Second-order bounds on the spin population of N in triplet HNF⁺

HNF⁺ lies in the yz plane, with z pointing from N to F and H on the +y side. It has N–H = 1.07 Å, N–F = 1.23 Å and ∠HNF = 126°. Ĥ is the Coulomb Hamiltonian of 12 electrons (4 more are frozen) in 9 orbitals: 3a′² 4a′² 5a′² 1a″² 6a′² 7a′¹ 2a″¹ of Hartree–Fock (ROHF) in cc-pVDZ, and the 2 virtual combinations closest to the STO-3G space. Its rounded integrals define a finite-basis problem, not the continuum one. Energies are in Eh, with totals counted from E(ROHF) = −153.963 Eh. The spin-averaged Fock levels are 3a′ −2.119 (75% on F), 4a′ −1.458 (53% on N), 5a′ −1.184 (53% on F), 1a″ −1.115 (89% on F), 6a′ −1.099 (85% on F), 7a′ −0.650 (84% on N), 2a″ −0.572 (90% on N), 8a′ 0.068 (45% on H) and 9a′ 0.223 (52% on N). Percentages are uncertified weights of orbitals on atoms and, below, of vectors in excitations i → a of the ROHF determinant (only the largest are listed).

ψ is the lowest of 1722 ³A″ states (in Cs), and A is the spin population of N, n↑ − n↓ on that atom for the largest S_z. Operators are projected on these states. Atomic orbitals are the valence STO-3G functions, projected on the active orbitals and Löwdin-orthogonalized. Enclose ⟨A⟩ in ψ with a width quadratic in the error of the trial states φ: configuration interaction truncated by excitation rank. A sharp floor under the second level may be used. Bounds are rounded outwards. Widths are taken from the printed bounds; other table entries, intermediate steps and diagnostics use unrounded values.

As exceptions, shares of the width and ratios quoted in the text come from the printed numbers. The bound s on the sine of φ's angle to ψ is rounded up.

The one-electron matrix of n↑ has the rounded eigenvalues 0 (×5), 1 (×4). Filling the unrounded ones from either end with 7 up spins and 5 down spins gives A₋ = −2 ≤ A ≤ A₊ = 4. The second ³A″ level (83% 6a′ → 7a′), rounded down, is β = 0.221. A verified Cholesky factorization of Ĥ − β plus a rank-one term proves that only ψ lies below it (this step needs the whole matrix, and is not timed below). Let E and a be the means in φ, r = (Ĥ − E)φ, σ = ‖r‖ and f = (A − a)φ. By Temple and Eckart, the sine of φ's angle to ψ is at most s = σ/√(σ² + (β − E)²).

For x ⊥ φ, subtracting [Ĥ, |x⟩⟨φ| − |φ⟩⟨x|] from A leaves ⟨A⟩ unchanged since ψ is an eigenstate (the hypervirial theorem). In φ, the mean becomes a′ = a − 2⟨r, x⟩ and the spread ρ = ‖f − Kx‖, where K is Ĥ − E projected off φ. Splitting ψ along and across φ then puts ⟨A⟩ between a′ ∓ 2sρ + s²(A∓ − a′ ∓ 2σ‖x‖), and solving Kx ≈ f removes the term linear in s.

CISDTQ has E = −0.0768 and σ = 0.01236, so s = 0.01236/√(0.01236² + 0.2978²) ≈ 0.0415. It has a = 1.6946, ‖f‖ = 0.8883 and ⟨r, f⟩ = −4.68×10⁻⁵. On f, K has mean 0.70879 and root mean square 0.82564, so the best multiple is x = (0.70879/0.82564²) f = 1.04 f, with ρ = 0.8883×√(1 − (0.70879/0.82564)²) ≈ 0.456. With x minimizing ρ among m vectors f, Kf, …:
m | ms | ρ | ‖x‖ | a′ | 2sρ | lower | upper
0 | – | 0.888 | 0 | 1.6946 | 0.0737 | 1.61 | 1.78
1 | 37 | 0.456 | 0.924 | 1.6947 | 0.0378 | 1.650 | 1.737
2 | 64 | 0.258 | 1.40 | 1.6943 | 0.0214 | 1.666 | 1.720
4 | 100 | 0.143 | 1.65 | 1.6946 | 0.0118 | 1.676 | 1.711
8 | 150 | 0.0402 | 1.82 | 1.6946 | 0.00334 | 1.684 | 1.702
16 | 260 | 0.00396 | 1.85 | 1.6946 | 0.000328 | 1.687 | 1.699
32 | 450 | 9.26×10⁻⁶ | 1.85 | 1.6946 | 7.68×10⁻⁷ | 1.688 | 1.699

At m = 16 the bounds are 1.6946 − 0.000328 − 0.00172×(3.695 + 0.046) and 1.6946 + 0.000328 + 0.00172×(2.305 + 0.046). The two terms in ρ are then 5.5% of the width, against 87% at m = 0. The last x is 32% 6a′ → 7a′, 21% 1a″ → 2a″ and 11% 5a′ → 9a′, and its largest contributions to a′ − a are −1.8×10⁻⁵ (5a′² 1a″ 6a′² → 7a′ 2a″ 8a′ 9a′²), 1.8×10⁻⁵ (4a′² 5a′ 1a″ 6a′ → 7a′ 2a″ 8a′² 9a′) and 1.6×10⁻⁵ (4a′² 5a′² 6a′ → 7a′ 8a′² 9a′²).

Diagonalization gives 1.69455, from which these errors are counted. Each row uses the first m within 15% of its best width, and the last column divides its width by 0.0386, the distance from ROHF's 1.7332 to the uncertified true 1.6946 (A₋ or A₊ marks a bound no better than that):
φ | dimension | σ | s | error of a | of the last a′ | width at m = 0 | m used | lower | upper | relative width
ROHF | 1 | 0.385 | 0.868 | 0.039 | −0.0065 | 6.0 | 0 | A₋ | A₊ | 160
CIS | 32 | 0.378 | 0.858 | 0.094 | −0.0070 | 6.0 | 0 | A₋ | A₊ | 160
CISD | 250 | 0.104 | 0.335 | 0.00035 | 0.00088 | 2.0 | 8 | 1.20 | 2.03 | 22
CISDT | 824 | 0.0606 | 0.201 | 0.0030 | 0.00015 | 0.96 | 8 | 1.52 | 1.82 | 7.8
CISDTQ | 1449 | 0.0124 | 0.0415 | 4.9×10⁻⁵ | 8.7×10⁻⁶ | 0.17 | 16 | 1.687 | 1.699 | 0.31
CISDTQ5 | 1698 | 0.00286 | 0.00960 | 1.5×10⁻⁵ | 3.6×10⁻⁷ | 0.035 | 32 | 1.69421 | 1.69477 | 0.015

For ROHF and CIS the commutator gains less than 15%. From CIS to CISDTQ5, s falls 89-fold, the plain width 170-fold and the corrected one 11000-fold. The ROHF value, 1.7332299, is first excluded by CISDTQ, and CISDTQ5 proves that correlation in this space lowers ⟨A⟩ by 0.03845 to 0.03902. ⟨A⟩ is positive, as CISD is the first to prove. Of the uncertified shift, −0.0386, changes of spin occupation (chiefly 5a′ +0.005, 1a″ +0.014, 6a′ +0.013, 7a′ −0.024 and 2a″ −0.020) supply −0.0274. The other −0.0112 is off-diagonal, A_pq times the spin density matrix, with its largest terms from 6a′–7a′ (2×0.269×(−0.0682) ≈ −0.037), 1a″–2a″ (2×0.306×(−0.0540) ≈ −0.033) and 4a′–8a′ (2×0.358×0.0433 ≈ 0.031).

Changing N–F from 1.23 Å, with new orbitals, CISDTQ5 gives:
N–F | ROHF | range | s | m | ρ | a′ | lower | upper
1.10 Å | 1.634 | [−2, 4] | 0.0088 | 16 | 0.0014 | 1.60002 | 1.59972 | 1.60024
1.40 Å | 1.824 | [−2, 4] | 0.011 | 32 | 4.5×10⁻⁵ | 1.78992 | 1.78950 | 1.79017
1.70 Å | 1.869 | [−2, 4] | 0.013 | 32 | 0.0011 | 1.88436 | 1.88377 | 1.88470

So ⟨A⟩ rises at each step from 1.10 Å to 1.70 Å.